Solvable potentials from below for a quartic-plus-sextic potential in five dimensions

A particle in five dimensions has H = −∇² + V with V = r⁶/2 + r⁴ (ħ²/2m = 1). E₀ < E₁ < … are its levels with angular momentum ℓ = 3. Bound the first levels from below, each by its own solvable potential, and enclose the spacing E₁ − E₀.

Bounds are rounded outwards (lower ones down, upper ones up). Percentages and bounds on E₁ − E₀ come from the rounded numbers as printed.

Writing ψ = r³Yf(r), with Y a spherical harmonic, makes f a radial function in 11 dimensions, with ∇²f = f″ + 10f′/r and weight r¹⁰.

By the min–max principle, V ≥ V₀ + C everywhere puts each level at least C above the matching level of V₀. The best V₀ can differ for each n.

Level n = 0. The harmonic potential V₀ = 9r² has levels eₙ = 3(4n + 11). Since
  V − V₀ + 81/8 = r⁶/2 + r⁴ − 9r² + 81/8 = (r² − 2)²(r²/2 + 1) + 2(r² − 7/4)² ≥ 0
min–max gives E₀ ≥ 33 − 81/8 = 183/8.

Level n = 1. With the same comparison to V₀ = 9r², min–max gives E₁ ≥ 45 − 81/8 = 279/8.

Level n = 2. The harmonic potential V₀ = 16r² has levels eₙ = 4(4n + 11). Since
  V − V₀ + 157/6 = r⁶/2 + r⁴ − 16r² + 157/6 = (r² − 8/3)²(r²/2 + 11/3) + 5/54 ≥ 0
min–max gives E₂ ≥ 76 − 157/6 = 299/6.

Upper bounds. The eigenvalues of H on any two-dimensional subspace, its Ritz values, lie above E₀ and E₁ in turn. Take φ = r^(3/2) e^(−9r²/4) and the orthogonal χ = (r² − 14/9)φ. Matrix elements are taken as (g, Hh) = ∫(g′h′ + Vgh). Averaging over the normalized φ², ⟨rⁿ⁺²⟩/⟨rⁿ⟩ = (n + 14)/9, so ⟨1/r²⟩ = 3/4, ⟨r²⟩ = 14/9, ⟨r⁴⟩ = 224/81, ⟨r⁶⟩ = 448/81, ⟨r⁸⟩ = 8960/729 and ⟨r¹⁰⟩ = 197120/6561. Then
  (φ, Hφ) = ⟨r⁶/2 + r⁴ + 81r²/4 − 27/2 + 9/(4r²)⟩ = 224/81 + 224/81 + 63/2 − 27/2 + 27/16 = 32683/1296
  (φ, Hχ) = ⟨r⁸/2 + 2r⁶/9 + 673r⁴/36 − 54r² + 105/4 − 7/(2r²)⟩ = 4480/729 + 896/729 + 37688/729 − 84 + 105/4 − 21/8 = −7595/5832
  (χ, Hχ) = ⟨r¹⁰/2 − 5r⁸/9 + 5945r⁶/324 − 14917r⁴/162 + 525r²/4 − 49 + 49/(9r²)⟩ = 98560/6561 − 44800/6561 + 665840/6561 − 1670704/6561 + 1225/6 − 49 + 49/12 = 374941/26244
  ‖χ‖² = ⟨r⁴ − 28r²/9 + 196/81⟩ = 224/81 − 392/81 + 196/81 = 28/81
The Ritz values solve (E − 32683/1296)(E − 53563/1296) = 8240575/1679616, so E₀ ≤ 43123/1296 − √((145/18)² + 8240575/1679616) < 25.0 and E₁ ≤ 43123/1296 + √((145/18)² + 8240575/1679616) < 41.7.

So 22.8 ≤ E₀ ≤ 25.0 and 34.8 ≤ E₁ ≤ 41.7, which gives 9.8 ≤ E₁ − E₀ ≤ 18.9. Numerically (not certified) the levels are 24.85, 41.38 and 59.81, so the lower bounds 22.8, 34.8 and 49.8 miss by 12%, 40% and 61% of the first spacing.